Counting the levels of a sum of two powers

In the continuum in three dimensions, H = −∇² + V(r) (ħ = 1, mass ½), with V(r) = r² + √r. For E = 18, 14 and 10, limit the number N(ℓ) of levels below E with angular momentum ℓ, and the total Σ(2ℓ + 1)N(ℓ).

Limits and their constants are rounded outwards to the digits shown (lower ones down, upper ones up), before being turned into whole counts. The tables' limits and the percentages come from the printed numbers.

In t = ln r, N(ℓ) counts the levels of −d²/dt² − q below −λ², where λ = ℓ + ½ and q = r²(E − V). At E = 18, q = 18r² − r^(5/2) − r⁴, which peaks at r ≈ 2.8 and vanishes at 4.00. As q ≤ 66.55 ≤ 8.5², only ℓ ≤ 7 can count (Hardy). Each nodal interval needs its own share of ∫q₊^p dt, where q₊ = max(q, 0) (Bargmann for p = 1, otherwise Glaser–Martin–Grosse–Thirring):
∫q₊ dt ≈ 67.200, times 1/2, gives N ≤ 33.61/λ
∫q₊² dt ≈ 2981.4, times 3/16, gives N ≤ 559.1/λ³
∫q₊⁴ dt ≈ 9053100, times 945/8192, gives N ≤ 1045000/λ⁷
∫√q₊ dt ≈ 12.933, times 2/π, gives N ≤ 8.24, as V is monotonic (Calogero–Cohn)
Solvable wells in t, with y ∝ r^b, give both limits. Morse's c + A(2y − y²) has ⌈(√A − √(λ² − c))/|b| − ½⌉ levels. A negative count means none. Interval arithmetic proves:
(a) Aimed at ℓ = 0, y = (r/2.8)² allows q ≥ 66(2y − y²), so N ≥ ⌈3.562 − λ/2⌉.
(b) Aimed at ℓ = 5, y = (r/2.9)² allows q ≤ 2.5 + 66(2y − y²), so N ≤ ⌈3.563 − √(λ² − 2.5)/2⌉ for λ² > 2.5.
(c) Aimed at ℓ = 0, y = (r/3.1)² allows q ≤ 0.02 + 83(2y − y²), so N ≤ ⌈4.056 − √(λ² − 0.02)/2⌉.
The table has the three integral limits that depend on λ, which are to be rounded down, and the lettered ones, which are to be rounded up. Then come the range that all the limits prove, Calogero and Cohn's included, and the true N from a validated node count.
ℓ | p=1 | p=2 | p=4 | (a) | (b) | (c) | proved | N
0 | 67.3 | 4480 | 134000000 | 3.31 | none | 3.82 | 4 | 4
1 | 22.5 | 166 | 61200 | 2.81 | none | 3.31 | 3–4 | 3
2 | 13.5 | 35.8 | 1720 | 2.31 | 2.60 | 2.81 | 3 | 3
3 | 9.61 | 13.1 | 163 | 1.81 | 2.01 | 2.31 | 2–3 | 2
4 | 7.47 | 6.14 | 27.97 | 1.31 | 1.46 | 1.81 | 2 | 2
5 | 6.12 | 3.37 | 6.87 | 0.81 | 0.93 | 1.31 | 1 | 1
6 | 5.18 | 2.04 | 2.14 | 0.31 | 0.42 | 0.81 | 1 | 1
7 | 4.49 | 1.33 | 0.79 | −0.19 | −0.10 | 0.31 | 0 | 0
The total, 84, is bracketed by 4 + 9 + 15 + 14 + 18 + 11 + 13 = 84 and 4 + 12 + 15 + 21 + 18 + 11 + 13 = 94. For ℓ ≤ 7, Bargmann alone allows 515, and all the integrals 241. Numerically, as λ rises from ½, N drops at λ ≈ 1.23, 3.21, 5.19 and 7.17. These have Σλ ≈ 16.80 and Σλ³ ≈ 543.3, which are 50% and 97% of their Lieb–Thirring limits, 33.61 and 559.1.

At E = 14, q = 14r² − r^(5/2) − r⁴, which peaks at r ≈ 2.5 and vanishes at 3.48. As q ≤ 38.61 ≤ 6.5², only ℓ ≤ 5 can count. The integrals are about 39.071, 1005.7, 1027900 and 9.8707, so N ≤ 19.54/λ, 188.6/λ³, 118600/λ⁷ and 6.29.
(a) Aimed at ℓ = 0, y = (r/2.4)² allows q ≥ 37(2y − y²), so N ≥ ⌈2.541 − λ/2⌉.
(b) Aimed at ℓ = 4, y = (r/2.5)² allows q ≤ 1.33 + 38(2y − y²), so N ≤ ⌈2.583 − √(λ² − 1.33)/2⌉ for λ² > 1.33.
(c) Aimed at ℓ = 0, y = (r/2.6)² allows q ≤ 0.08 + 44(2y − y²), so N ≤ ⌈2.817 − √(λ² − 0.08)/2⌉.
ℓ | p=1 | p=2 | p=4 | (a) | (b) | (c) | proved | N
0 | 39.1 | 1510 | 15200000 | 2.29 | none | 2.62 | 3 | 3
1 | 13.1 | 55.9 | 6950 | 1.79 | 2.11 | 2.09 | 2–3 | 2
2 | 7.82 | 12.1 | 195 | 1.29 | 1.48 | 1.58 | 2 | 2
3 | 5.59 | 4.40 | 18.5 | 0.79 | 0.94 | 1.08 | 1 | 1
4 | 4.35 | 2.07 | 3.18 | 0.29 | 0.41 | 0.58 | 1 | 1
5 | 3.56 | 1.14 | 0.78 | −0.21 | −0.10 | 0.08 | 0 | 0
The total, 35, is bracketed by 3 + 6 + 10 + 7 + 9 = 35 and 3 + 9 + 10 + 7 + 9 = 38.

At E = 10, q = 10r² − r^(5/2) − r⁴, which peaks at r ≈ 2.0 and vanishes at 2.88. As q ≤ 18.36 ≤ 4.5², only ℓ ≤ 3 can count. The integrals are about 18.6423, 228.15, 52706 and 6.8290, so N ≤ 9.322/λ, 42.78/λ³, 6080/λ⁷ and 4.35.
(a) Aimed at ℓ = 0, y = (r/2)² allows q ≥ 18(2y − y²), so N ≥ ⌈1.621 − λ/2⌉.
(b) Aimed at ℓ = 2, y = (r/2.1)² allows q ≤ 0.38 + 19(2y − y²), so N ≤ ⌈1.680 − √(λ² − 0.38)/2⌉ for λ² > 0.38.
(c) Aimed at ℓ = 0, y = (r/2.2)² allows q ≤ 0.05 + 22(2y − y²), so N ≤ ⌈1.846 − √(λ² − 0.05)/2⌉.
ℓ | p=1 | p=2 | p=4 | (a) | (b) | (c) | proved | N
0 | 18.7 | 343 | 779000 | 1.37 | none | 1.63 | 2 | 2
1 | 6.22 | 12.7 | 356 | 0.87 | 0.997 | 1.11 | 1 | 1
2 | 3.73 | 2.74 | 9.97 | 0.37 | 0.47 | 0.61 | 1 | 1
3 | 2.67 | 0.998 | 0.95 | −0.13 | −0.04 | 0.10 | 0 | 0
The total is exactly 2 + 3 + 5 = 10.

Where the rounded working above lands on a short decimal, the bound is taken one unit further out, to allow for the digits not shown.